Seven quantum particles joined as a network of 10 bonds: bounds from springs

Seven distinguishable particles of mass 1 move in the three-dimensional continuum at zero total momentum. They are bonded along 12, 13, 16, 23, 24, 25, 26, 45, 56, 67, and H = Σpᵢ²/2mᵢ + Σ_bonds v(r), with ħ = 1. Bound the ground-state energy E for v = −1/r and v = r⁴.

Bounds are rounded outwards (lower ones down, upper ones up), and the constants in their formulas in the safe direction. Percentages come from the printed numbers.

If the kinetic energy is at least Σap², with each p conjugate to its bond, then E is at least the sum of the lowest levels e(a) of ap² + v. The naive split divides each particle's 1/2m equally among its bonds. Any springs kr²/2 on the bonds give a split that wastes nothing: if their ground state has ⟨r²⟩ = (3/2)D on a bond, then a = kD²/2 and p = Σₗ⟨rₗ·r⟩pₗ/⟨r²⟩ (optimized Hall–Post). In the tables D, a and e are rounded down in turn, and sums count each bond of a row. For k = 1 the normal modes' z = ω² solve (z² − 5z + 5)(z⁴ − 15z³ + 76z² − 145z + 77) = 0, and are 0.849, 1.38, 2.86, 3.62, 5.21, 6.08, so Σω = ΣD ≈ 10.44.
bonds | naive a | D | a
12, 25 | 1/6 + 1/10 = 4/15 | 0.94422 | 0.44577
13, 45 | 1/6 + 1/4 = 5/12 | 1.09850 | 0.60335
16, 56 | 1/6 + 1/8 = 7/24 | 1.01448 | 0.51458
23, 24 | 1/10 + 1/4 = 7/20 | 1.05697 | 0.55859
26 | 1/10 + 1/8 = 9/40 | 0.90783 | 0.41207
67 | 1/8 + 1/2 = 5/8 | 1.30294 | 0.84882

For v = −1/r, scaling gives e(a) = −0.25/a. The best springs obey k ∝ 1/D^(3/2), solved by iteration (0.06 s) and rounded.
bond | naive e | e at k = 1 | tuned k | D | a | e
12 (×2) | −0.9375 | −0.5609 | 0.92 | 1.0326 | 0.4904 | −0.5098
13 (×2) | −0.6000 | −0.4144 | 0.63 | 1.3308 | 0.5578 | −0.4482
16 (×2) | −0.8572 | −0.4859 | 0.8 | 1.1305 | 0.5112 | −0.4891
23 (×2) | −0.7143 | −0.4476 | 0.68 | 1.2602 | 0.5399 | −0.4631
26 | −1.1112 | −0.6067 | 1 | 0.9765 | 0.4767 | −0.5245
67 | −0.4000 | −0.2946 | 0.24 | 2.5284 | 0.7671 | −0.3260
Summing over bonds gives E ≥ −7.7292 (naive), −4.7189 (k = 1) and −4.6709 (tuned k). Parabolas α + 0.102 kr²/2 that touch v lie above it, so envelope theory gives Σα + (3/2)Σω ≤ −6.2351 + 13.0249 × √0.102, and E ≤ −2.0752. A Gaussian with variances sD has ⟨H⟩ ≤ 3.2563/s − 7.1850/√s, so E ≤ −3.9634 at s = 0.822. Write it as exp(−ρ²/4s). Any function of this hyperradius ρ sees at most −0.72363∇² − 29.192/ρ in 18 dimensions, the operator that reproduces those terms, so E ≤ −4.0748.
Thus −4.6709 ≤ E ≤ −4.0748. Relative to the best upper bound, the three splits fall short by 90%, 16% and 15%, and the envelope misses by 49%. Tuning the springs closes 7% of the gap left at k = 1.

For v = r⁴, scaling gives e(a) ≥ 3.79967 a^(2/3). The best springs obey k ∝ D, solved by iteration (0.06 s) and rounded.
bond | naive e | e at k = 1 | tuned k | D | a | e
12 (×2) | 1.574 | 2.2172 | 0.79 | 1.04089 | 0.42796 | 2.1578
13 (×2) | 2.119 | 2.7130 | 0.9 | 1.17288 | 0.61904 | 2.7598
16 (×2) | 1.671 | 2.4399 | 0.85 | 1.10751 | 0.52129 | 2.4611
23 (×2) | 1.887 | 2.5771 | 0.87 | 1.13837 | 0.56371 | 2.5928
26 | 1.405 | 2.1040 | 0.77 | 1.00661 | 0.39010 | 2.0286
67 | 2.777 | 3.4063 | 1 | 1.31222 | 0.86096 | 3.4387
Summing over bonds gives E ≥ 18.684 (naive), 25.4047 (k = 1) and 25.4103 (tuned k). Parabolas α + 3.95 kr²/2 that touch v lie below it, so envelope theory gives Σα + (3/2)Σω ≥ −7.236 + 14.560 × √3.95, and E ≥ 21.701. A Gaussian with variances sD has ⟨H⟩ ≤ 3.6401/s + 190.48 s², so E ≤ 25.732 at s = 0.212. Functions of its hyperradius see at most −0.80892∇² + 0.52912 ρ⁴ in 18 dimensions, so E ≤ 25.647.
Thus 25.4103 ≤ E ≤ 25.647. Relative to the best upper bound, the three splits fall short by 27%, 0.94% and 0.92%, and the envelope misses by 15%. Tuning the springs closes 2% of the gap left at k = 1.